Two-dimensional H₂⁺ at a bond length of 0.4 in an elliptical cavity: finding a lower bound with a short, complete proof

An electron moves in the xz plane around two fixed nuclei on the z axis: A, of charge 1, at z = −0.2, and B, of charge 1, at z = 0.2. Its distances are a from A and b from B. A hard wall confines it to a + b ≤ 0.8. E is the ground-state energy. In atomic units, without the constant Coulomb energy between A and B,
  H = −∇²/2 + V, with V = −1/a − 1/b.
A large variational calculation gives E ≈ 8.1520 (computed). The task is to prove a lower bound without a basis set.

Use the elliptic coordinates λ = 5(a + b)/2 and μ = 5(a − b)/2, and let p = λ² − μ², so that 1 ≤ λ ≤ 2, −1 ≤ μ ≤ 1 and V = −10λ/p. The lowest state is unique and has no nodes, so it is a function of λ and μ that is even in μ. With Δ = ∇²,
  |∇λ|² = 25(λ² − 1)/p, |∇μ|² = 25(1 − μ²)/p, ∇λ·∇μ = 0, Δλ = 25λ/p, Δμ = −25μ/p.

The local energy of φ = exp(−S) is
  W = Hφ/φ = V + ΔS/2 − |∇S|²/2.
For any state ψ of this form, integration by parts gives ⟨ψ|H − W|ψ⟩ = ∫|∇ψ − ψ∇φ/φ|²/2 ≥ 0, so E ≥ inf W (Barta's inequality). Here S must be finite inside the region. It may have cusps, but no kink across a line, which would add a delta function to W. To be checked by hand, the proof must be short, so allow at most 20 terms in the numerator of W minus a constant, as one fraction in λ and μ. Limits are for ε → 0⁺. Proved bounds are rounded outwards.

A beam search adds simple terms to S one at a time, within that limit, with constants sized from the variational calculation. At each step it keeps up to three forms of S, judged by their gap to the computed E and the length of the numerator, and in all it tries about 25. The steps below retrace the start of the winning form, and show in hindsight that all but the last fall short of the final bound. Each new term is compared with others that are picked afterwards, from those that do clearly worse, or from the best few of those that are too long for the search.

Start with S = αλ + β ln(2 − λ), for which
  W = 5(5α − 4)λ/(2p) − 25βλ/(2p(2 − λ)) − 25β(λ² − 1)/(2p(2 − λ)²) − 25(α − β/(2 − λ))²(λ² − 1)/(2p).
A search over simple configurations finds a few that bound inf W from above.
  At λ = 1.2, μ = 0 (in the midplane), W is W₁ = −275α²/72 + 1375αβ/144 − 6875β²/1152 + 125α/12 − 21875β/1152 − 25/3.
  At λ = 1.8, μ = 1 (on the axis, 0.16 from B), W is W₂ = −25α²/2 + 125αβ − 625β²/2 + 1125α/112 − 40625β/112 − 225/28.
  At λ = 1, μ = 0 (between A and B, in the midplane), W is W₃ = 25α/2 − 25β/2 − 10.
So inf W ≤ 7W₁/10 + W₂/30 + 4W₃/15 = −445α²/144 + 3125αβ/288 − 33625β²/2304 + 2455α/224 − 463135β/16128 − 491/56, which is concave. Whatever the coefficients, that is at most 5.4.

Some candidates for a term γf, with all the coefficients optimized (computed):
  f | terms in the numerator | best γ | inf W
  μ²/λ | 17 | 0.12 | 6.4
  λ² | 10 | 0.057 | 5.1
  μ²/(1 + λ) | 18 | 0.30 | 7.0
  μ⁴ | 17 | no gain (meaning under about 1% of what is left to gain)
  ln(2 + λ + μ) + ln(2 + λ − μ) | 24 | −1.0 | 7.1
  λμ² | 15 | 0.098 | 6.5
Another candidate within the limit, ln(3 + μ) + ln(3 − μ), does better at this step. But the winning form has f = μ²/(1 + λ), for which Δf = (50(1 − 2μ²)/(1 + λ) − 25λμ²/(1 + λ)² + 50μ²(λ² − 1)/(1 + λ)³)/p, so that S = αλ + β ln(2 − λ) + γμ²/(1 + λ).
The winning form has one more term, λ/(1 + λ), which raises inf W to about 7.26 (computed). But no short proof is found beyond this step, so stop here.
This step's optimum has α ≈ 0.169, β ≈ −1.00 and γ ≈ 0.295. To leave room to round the coefficients, aim for E ≥ 6.8. The best bound proved along the way is E ≥ 7.2, with S = 7λ/20 − ln(2 − λ) + 11μ²/(40(1 + λ)) − 4λ/(5(1 + λ)), but its proof is not short enough to check by hand.

Round the coefficients to fractions one at a time, optimizing the rest again. Repeat with larger denominators, and keep the shortest proof found. With S = 9λ/50 − ln(2 − λ) + 3μ²/(10(1 + λ)),
  ∂S/∂λ = 9/50 − 3μ²/(10(1 + λ)²) + 1/(2 − λ) = (68 + 127λ + 50λ² − 30μ² − 9λ³ + 15λμ²)/(50(1 + λ)²(2 − λ))
  ∂S/∂μ = 3μ/(5(1 + λ))
  ΔS = (4.5λ + 15(1 − 2μ²)/(1 + λ) − 7.5λμ²/(1 + λ)² + 15μ²(λ² − 1)/(1 + λ)³ + 25λ/(2 − λ) + 25(λ² − 1)/(2 − λ)²)/p
Multiply W − 6.8 by D = 200(1 + λ)³(2 − λ)²(λ² − μ²), which is positive, one part at a time:
  D(V − 6.8) = −8000λ − 21440λ² + 5440μ² − 12880λ³ + 10880λμ² + 8640λ⁴ + 1360λ²μ² + 8800λ⁵ − 6800λ³μ² − 640λ⁶ − 1360λ⁴μ² − 1360λ⁷ + 1360λ⁵μ²
  DΔS/2 = 3500 + 5300λ + 6600λ² − 18000μ² + 9950λ³ − 9000λμ² + 4250λ⁴ + 13500λ²μ² − 450λ⁵ + 2250λ³μ² + 450λ⁶ − 2250λ⁴μ²
  D|∇S|²/2 = (68 + 127λ + 50λ² − 30μ² − 9λ³ + 15λμ²)²(λ − 1) + 900μ²(1 + λ)(1 − μ²)(2 − λ)²
    = −4624 − 12648λ − 5657λ² + 7680μ² + 11453λ³ + 1500λμ² + 11262λ⁴ − 9090λ²μ² − 4500μ⁴ + 1114λ⁵ − 330λ³μ² + 1800λμ⁴ − 981λ⁶ + 2310λ⁴μ² + 1575λ²μ⁴ + 81λ⁷ − 270λ⁵μ² − 675λ³μ⁴
  N = D(W − 6.8) = 8124 + 9948λ − 9183λ² − 20240μ² − 14383λ³ + 380λμ² + 1628λ⁴ + 23950λ²μ² + 4500μ⁴ + 7236λ⁵ − 4220λ³μ² − 1800λμ⁴ + 791λ⁶ − 5920λ⁴μ² − 1575λ²μ⁴ − 1441λ⁷ + 1630λ⁵μ² + 675λ³μ⁴
Using the symmetry, put λ = 2 − v, with 0 ≤ μ ≤ 1 and 0 ≤ v ≤ 1. Then
  N = vN₁
  N₁ = 62100 − 256041v + 13500μ² + 392319v² − 13050μ²v − 282032v³ − 13620μ²v² + 104316v⁴ + 2475μ⁴v + 10380μ²v³ − 19383v⁵ − 675μ⁴v² − 1630μ²v⁴ + 1441v⁶
    = (1 − μ²)²N₂ + 2μ²(1 − μ²)N₃ + μ⁴N₄
  N₂ = 62100 − 256041v + 392319v² − 282032v³ + 104316v⁴ − 19383v⁵ + 1441v⁶
    Its terms come closest to cancelling near v = 0.71, so try simple squares, including some that are small there, and choose among them by linear programming:
    = 4600(1 − v)(2 − 3v)² + 2200(2 − 3v)² + (1 − v)⁴(8609 + 10000v³) + (1 − v)⁵(131455 + 48840v + 50966v²)/5 + 82v + 9v²/5 + 243v⁶ + 966v⁷/5
  N₃ = 68850 − 262566v + 385509v² − 276842v³ + 103501v⁴ − 19383v⁵ + 1441v⁶
    Its terms come closest to cancelling near v = 0.85, so try simple squares, including some that are small there, and choose among them by linear programming:
    = 200(2 − 3v²)² + 278(1 − v³)(2 − 3v²)² + (1 − v)⁴(133863 + 10320v + 20590v² + 4432v³)/2 + 13/2 + v² + 3v⁴/2 + 5v⁵ + 10v⁶ + 286v⁷
  N₄ = 75600 − 266616v + 378024v² − 271652v³ + 102686v⁴ − 19383v⁵ + 1441v⁶
    = 3649(1 − v) + 3v³(1 − v)²(1376 + 447v) + 45666(1 − v)³ + 5456(1 − v)⁴ + 20829(1 − v)⁵ + 100v⁶
In the final forms, every term is a product of squares and of factors that are nonnegative in the allowed ranges, so W ≥ 6.8 everywhere, and E ≥ 6.8.